Eight strictly correlated dipoles in a harmonic dot

In the continuous plane, eight dipoles have the angle-averaged density ρ of oscillator orbitals of unit length, with four internal states. By radial nodes and angular momentum, the occupations are 4 in (0, 0) and 4 in (0, 1). Pairs at distance d repel with w = 1/d³. V is the least mean repulsion of any plan, a joint distribution of the 8 positions with density ρ.

Bounds on V are rounded outwards (lower ones down, upper ones up), and percentages come from the printed numbers unless stated otherwise.

A first bound uses only ∫r²ρ = 4·1 + 4·2 = 12. As Σ_{i<j} d² = 8Σ|r_i|² − |Σr_i|², the mean d² of the 28 pairs is at most (2/7)·12 ≈ 3.43, and since w is falling and convex in d², V is at least 28 times w at that d²: V ≥ 4.4.

Upper bounds. The mean number N(r) within r is 1, 2, … at r = 0.502, 0.720, 0.900, 1.07, 1.25, 1.45, 1.73. Cut ρ into 1600 thin annuli of equal weight, deal them into 200 equally likely configurations, optimize each one's angles and rotate it at random. Placing dipoles at N(r) = t, 1 + t, 2 + t, … for 0 < t < 1 gives V ≤ 12.634, the zigzag t, 2 − t, 2 + t, 4 − t, 4 + t, … gives 12.213, and annealing the deal gives 12.029 (4 s).

Lower bounds. Suppose w ≥ g = u(r) + u(r′) + Σ_{l≤L} K_l(r, r′) cos lθ at all radii and mutual angles θ, where each kernel K_l is positive semidefinite. Summed over all pairs and self-pairs, its term is a sum of squared multipole moments, which average at least those of ρ (zero for l > 0). So V ≥ 7∫ρu + ½∬ρρK₀ − ½Σ∫ρK_l(r, r). A semidefinite program finds g in 18 radial splines, and interval arithmetic checks it everywhere, lowering it slightly where needed. Gaps to the best plan are relative to its repulsion:
L | unknowns | V ≥ | gap | time | g at r = r′ = 1.1
0 | 171 | 5.034 | 58% | 6 s | 0.094
1 | 342 | 9.103 | 24% | 8 s | 0.256 + 0.268 cos θ
2 | 513 | 11.098 | 7.7% | 9 s | 0.466 + 0.612 cos θ + 0.240 cos 2θ
3 | 684 | 11.869 | 1.3% | 13 s | 0.660 + 0.919 cos θ + 0.455 cos 2θ + 0.155 cos 3θ
4 | 855 | 11.991 | 0.32% | 13 s | 0.762 + 1.070 cos θ + 0.580 cos 2θ + 0.235 cos 3θ + 0.056 cos 4θ
6 | 1197 | 11.993 | 0.30% | 19 s | 0.763 + 1.072 cos θ + 0.581 cos 2θ + 0.236 cos 3θ + 0.057 cos 4θ + 0.001 cos 5θ
Terms of g under 0.0005 in size are left out.

So 11.993 ≤ V ≤ 12.029. What follows is uncertified. In the best plan, multipole fluctuations account for 15% of the unrounded gap (l = 0), 21% (l = 1), 3% (l = 2) and 2% (l = 3). The rest is any other l, w − g on the plan's pairs, and discretization.

The bound's derivative approximates the Kantorovich potential v = δV/δρ; a trap −v would balance the repulsion. The last three columns are averages over the best plan, for a dipole at r and for the count within r:
r | N(r) | ρ | v − v(2.2) | outward force | distance to nearest neighbour | count's variance
0.22 | 0.19 | 1.3 | 7.88 | 2.0 | 0.94 | 0.16
0.39 | 0.61 | 1.3 | 7.37 | 3.5 | 0.95 | 0.24
0.59 | 1.37 | 1.2 | 6.44 | 5.2 | 0.96 | 0.23
0.74 | 2.11 | 1.1 | 5.55 | 6.1 | 0.96 | 0.46
0.88 | 2.88 | 1.0 | 4.66 | 6.3 | 0.96 | 0.30
1 | 3.59 | 0.94 | 3.92 | 5.9 | 0.99 | 0.25
1.1 | 4.17 | 0.84 | 3.34 | 5.6 | 0.98 | 0.31
1.3 | 5.28 | 0.63 | 2.30 | 4.8 | 1.0 | 0.47
1.4 | 5.77 | 0.53 | 1.86 | 4.2 | 1.1 | 0.24
1.6 | 6.59 | 0.35 | 1.15 | 3.1 | 1.2 | 0.39
1.9 | 7.39 | 0.16 | 0.431 | 1.9 | 1.3 | 0.55
2.2 | 7.78 | 0.059 | 0 | 1.1 | 1.6 | 0.31

How closely the rounded series for g follow w at r = r′ = 1.1 (rounded and not yet lowered, they can slightly exceed it):
θ | w | L = 1 | L = 2 | L = 4 | L = 6
15° | 42.232 | 0.515 | 1.265 | 2.492 | 2.497
30° | 5.417 | 0.488 | 1.116 | 1.951 | 1.953
45° | 1.676 | 0.446 | 0.899 | 1.296 | 1.296
60° | 0.751 | 0.390 | 0.652 | 0.744 | 0.745
75° | 0.416 | 0.325 | 0.417 | 0.398 | 0.400
90° | 0.266 | 0.256 | 0.226 | 0.238 | 0.239
105° | 0.188 | 0.187 | 0.100 | 0.177 | 0.177
120° | 0.145 | 0.122 | 0.040 | 0.144 | 0.144
150° | 0.104 | 0.024 | 0.056 | 0.097 | 0.097
180° | 0.094 | −0.012 | 0.094 | 0.093 | 0.092

Each program's dual is a relaxed pair distribution. In any plan 8 + 2⟨Σ_{i<j} cos lθ⟩ is a mean square, but these distributions need to keep it nonnegative only for l ≤ L:
l | L = 1 | L = 2 | L = 4 | L = 6 | plan
1 | 0.3 | 0.3 | 0.02 | 0.02 | 0.2
2 | −42 | 2.2 | 2.0 | 2.0 | 1.9
3 | 26 | −30 | 2.1 | 2.2 | 2.0
4 | 48 | 35 | 0.7 | 0.5 | 0.4
5 | −19 | 9 | 5 | 6 | 6
6 | −17 | 31 | 26 | 26 | 22

Some of the plan's configurations, as radii and angles from the outermost, with their repulsion before rounding:
2.2 at 0°, 2.1 at 74°, 1.1 at 251°, 1.1 at 183°, 0.92 at 320°, 0.90 at 114°, 0.79 at 36°, 0.16 at 219°: repulsion 11.4
2.0 at 0°, 1.6 at 69°, 1.3 at 247°, 1.1 at 180°, 0.99 at 312°, 0.81 at 115°, 0.67 at 27°, 0.28 at 230°: repulsion 12.1
1.9 at 0°, 1.5 at 67°, 1.4 at 244°, 1.2 at 178°, 1.0 at 308°, 0.75 at 116°, 0.63 at 21°, 0.35 at 233°: repulsion 12.2
1.7 at 0°, 1.5 at 115°, 1.4 at 293°, 1.3 at 182°, 1.0 at 55°, 0.75 at 241°, 0.56 at 339°, 0.42 at 132°: repulsion 12.3
1.7 at 0°, 1.6 at 118°, 1.3 at 294°, 1.3 at 183°, 1.1 at 58°, 0.69 at 240°, 0.54 at 346°, 0.48 at 129°: repulsion 12.2